Torsional levels of difluoromethanol

Let φ be the H–C–O–H dihedral angle of difluoromethanol (SMILES OC(F)F). In cm⁻¹, on 2π-periodic functions,

H = −F d²/dφ² + V, F = 21.5, V = 814 + 411 cos φ − 226 cos 2φ + 184 cos 3φ + 7 cos 4φ.

V was fitted to MP2/def2-TZVPP energies along a relaxed scan (rms error 2 cm⁻¹), and F to the inverse reduced moment of inertia; the rounded numbers define H. Let E₀ < E₁ < … be the levels whose states are even in φ. Bound the ground level E₀ and the spacings above it, and find what they prove about the shape of difluoromethanol. All claims are about this model, not about experiment.

Bounds, including derived ones, the tabulated min U and any figure marked "at least", are rounded outwards (lower ones down, upper ones up). Percentages come from the printed numbers.

Between 0° and 180°, V peaks at 0° (1190.0) and 96° (1055.4). The well at 57° has V = 943.35 and V″ = 1121.0, so its harmonic quantum is √(2·21.5·1121.0) = 219.55 and its harmonic ground level 1053.13. The well at 180° has V = 0.00 and V″ = 2859.0, so its harmonic quantum is √(2·21.5·2859.0) = 350.62 and its harmonic ground level 175.31.

For any S(φ), Barta's inequality with exp S gives E₀ ≥ min U, where U = V − 21.5(S″ + S′²). A cosine series S makes U a polynomial in cos φ, whose minimum is checked by Sturm's theorem.

S = −6.37 cos φ gives U ≈ 377.8 + 274.0 cos φ + 210.2 cos 2φ + 184.0 cos 3φ + 7.0 cos 4φ, with the minima 139.0 at 77° and 137.0 at 180°.

S = −6.1871 cos φ + 0.39426 cos 2φ gives a U with the minima 166.9098 at 118° and 166.9058 at 167°.

S = −6.072987 cos φ + 0.444737 cos 2φ + 0.009706 cos 3φ gives a U with the minima 166.93794 at 145° and 166.93791 at 169°.

cosines in S | best min U found | distance to the upper bound 166.939977, relative to the zero-point energy 167 | time
1 | 136.9 | 18% | 80 ms
2 | 166.905 | 0.021% | 100 ms
3 | 166.9379 | 0.0012% | 200 ms
4 | 166.93963 | 0.00021% | 200 ms

Excited levels need another argument. Keep cos mφ for m ≤ M. Within the omitted waves H ≥ 21.5m², and only the first 4 of them couple back, so a finite matrix bounds every level from below. That floor passes E₂ only from m ≈ √(1026/21.5) = 6.9. The upper ends are Ritz values, and the results after this table use M = 18. Rows that would repeat the one above are left out.

M | E₀ | E₂ | time
4 | [137, 185] | [730, 1035] | 6 ms
6 | [165.8, 168.4] | [986, 1028] | 6 ms
8 | [166.915, 166.997] | [1025.17, 1025.82] | 8 ms
10 | [166.9396, 166.9413] | [1025.498, 1025.518] | 10 ms
12 | [166.939973, 166.939994] | [1025.50381, 1025.50415] | 10 ms
14 | [166.939976, 166.939978] | [1025.503882, 1025.503887] | 10 ms
16 | [166.939976, 166.939977] | [1025.503883, 1025.503884] | 10 ms

In this table Barta's bound with 4 cosines is passed at M = 12. The lowest harmonic level, 175.31, is too high by at least 8.3.

With E₁ in [755.9393, 755.9394], the spacing E₁ − E₀ is 588.99 to 589.00. The same truncation works in the other sector, where the bounds are subtracted before rounding. Among sin mφ, the lowest level is 315.28 to 315.29 above E₀. E₀ is about 888.5 below the lowest peak, at 96°.

Which levels belong to the well at 57°? A Ritz vector's residual, over the certified distance to the neighbouring levels, bounds the error in any probability (Davis–Kahan), here by 9×10⁻⁶. The weights from 0° to 96°, with its symmetric images, are:

level | energy | weight
E₀ | [166.939976, 166.939977] | ≤ 0.001
E₁ | [755.9393, 755.9394] | [0.002, 0.003]
E₂ | [1025.503883, 1025.503884] | [0.891, 0.892]

So E₂ is the first of these levels to lie mostly in that range, and it is below the well's rim, 1055.4. That conformer of difluoromethanol is 858.56 to 858.57 cm⁻¹ above the ground level. Against the well at 180°, the minima alone would say 943.35, and the harmonic levels 877.82.

Gaps and ratios use the printed bounds unless stated. Intermediate decimals and uncertified values are each rounded from full precision, but the harmonic levels and the differences between wells use the printed ones.